Random isotopes in a harmonic square lattice: the zero-point energy

Atoms of mass 1 on the infinite square lattice have one displacement x each. A site has 4 neighbours. A bond costs ½K(x_i − x_j)², with K = 1, and each site has a tether 2x². Independently, with probability 2/3, each atom has its mass multiplied by 1/9.
Bound the quantum ground-state energy per atom, e, with ħ = 1.

Bounds and ranges, including those in percent, are rounded outwards (lower ends down, upper ends up). Gaps and other percentages come from the printed bounds.

Let ξ = 1 or 9 be the factor on an atom's inverse mass, so that ξ_k = ⟨ξᵏ⟩ = 19/3, 163/3, 1459/3, 13123/3, 118099/3. With D the force-constant matrix in mass-weighted coordinates, e = ½ tr √D per atom. This is 1.402628 to 1.402629 if every ξ = 1, and 4.207886 to 4.207887 if every ξ = 9. It is jointly concave in the ξ's and, as a trace norm, jointly convex in their square roots. By Jensen's inequality, the uniform crystal with ξ = 19/3 gives e ≤ 3.530, and that with ξ = 49/9 = ⟨√ξ⟩² gives e ≥ 3.272. The latter is also the energy of two pure domains, up to rounding.

At most μ₀ = 1 mode per atom can have ω > 0. The moments μ_k = tr Dᵏ per atom are sums over closed walks on the atoms. Staying has the weight 8/m, and stepping along a bond −K/m. Using one atom j times brings a factor ξ_j:
μ₁ = 8ξ₁ = 152/3
μ₂ = 64ξ₂ + 4ξ₁² = 32740/9
μ₃ = 512ξ₃ + 96ξ₁ξ₂ = 846112/3
μ₄ = 4096ξ₄ + 1024ξ₁ξ₃ + 516ξ₂² + 24ξ₁²ξ₂ + 8ξ₁⁴ = 1835441252/81
μ₅ = 32768ξ₅ + 10240ξ₁ξ₄ + 10400ξ₂ξ₃ + 480ξ₁²ξ₃ + 480ξ₁ξ₂² + 320ξ₁³ξ₂ ≈ 1.871212×10⁹

Now 2e sums ω over the modes, and μ_k sums ω²ᵏ. By Hölder's inequality, e ≤ ½√(μ₀μ₁) ≤ 3.5591 and e ≥ ½√(μ₁³/μ₂) ≥ 2.9897. Polynomials that are nonnegative for ω ≥ 0 and have no odd power beyond ω, summed over the modes, do better:
(ω − 4)²(ω − 9)²(ω² + 26ω + 205) = ω⁶ − 230ω⁴ + 26365ω² − 158184ω + 265680 ≥ 0, so 316368e ≤ 265680μ₀ + 26365μ₁ − 230μ₂ + μ₃, or e ≤ 3.3090.
ω(ω − 6)²(ω − 9)²(31ω³ + 930ω² + 9999ω + 40500) = 31ω⁸ − 7578ω⁶ + 698463ω⁴ − 36452916ω² + 118098000ω ≥ 0, so 236196000e ≥ 36452916μ₁ − 698463μ₂ + 7578μ₃ − 31μ₄, or e ≥ 3.1368.

Such polynomials with n double roots need the moments up to μ_2n, and the best roots are Gauss nodes. The moments are exact, from an expansion in the fluctuations of ξ with the listed number of terms.
n | μ_2n/μ_(2n−1) | terms | e ≥ | e ≤ | gap/upper bound | seconds from n − 1 to n
2 | 80.3 | 224 | 3.137 | 3.307 | 5.1% | 0.003
3 | 84.5 | 1250 | 3.245 | 3.278 | 1.0% | 0.005
4 | 87.7 | 6400 | 3.2717 | 3.2760 | 0.13% | 0.01
5 | 90.1 | 30996 | 3.27393 | 3.27568 | 0.053% | 0.06
6 | 92.0 | 147402 | 3.27460 | 3.27551 | 0.028% | 0.3
8 | 94.6 | 3166968 | 3.275420 | 3.275457 | 0.0011% | 11
In all, 3.275420 ≤ e ≤ 3.275457.

The random mixture lies 0.080% to 0.082% above two pure domains, so zero-point motion strictly favours demixing. At other probabilities, with n = 7:
probability | μ₁ | μ₂ | e ≥ | e ≤ | excess over domains
0.1 | 14.4 | 588.96 | 1.684059 | 1.684218 | 0.053% to 0.064%
0.25 | 24 | 1380 | 2.105896 | 2.106176 | 0.09% to 0.11%
0.5 | 40 | 2724 | 2.808088 | 2.808239 | 0.100% to 0.107%
0.75 | 56 | 4100 | 3.508611 | 3.508823 | 0.058% to 0.065%
0.9 | 65.6 | 4940.96 | 3.928369 | 3.928449 | 0.025% to 0.028%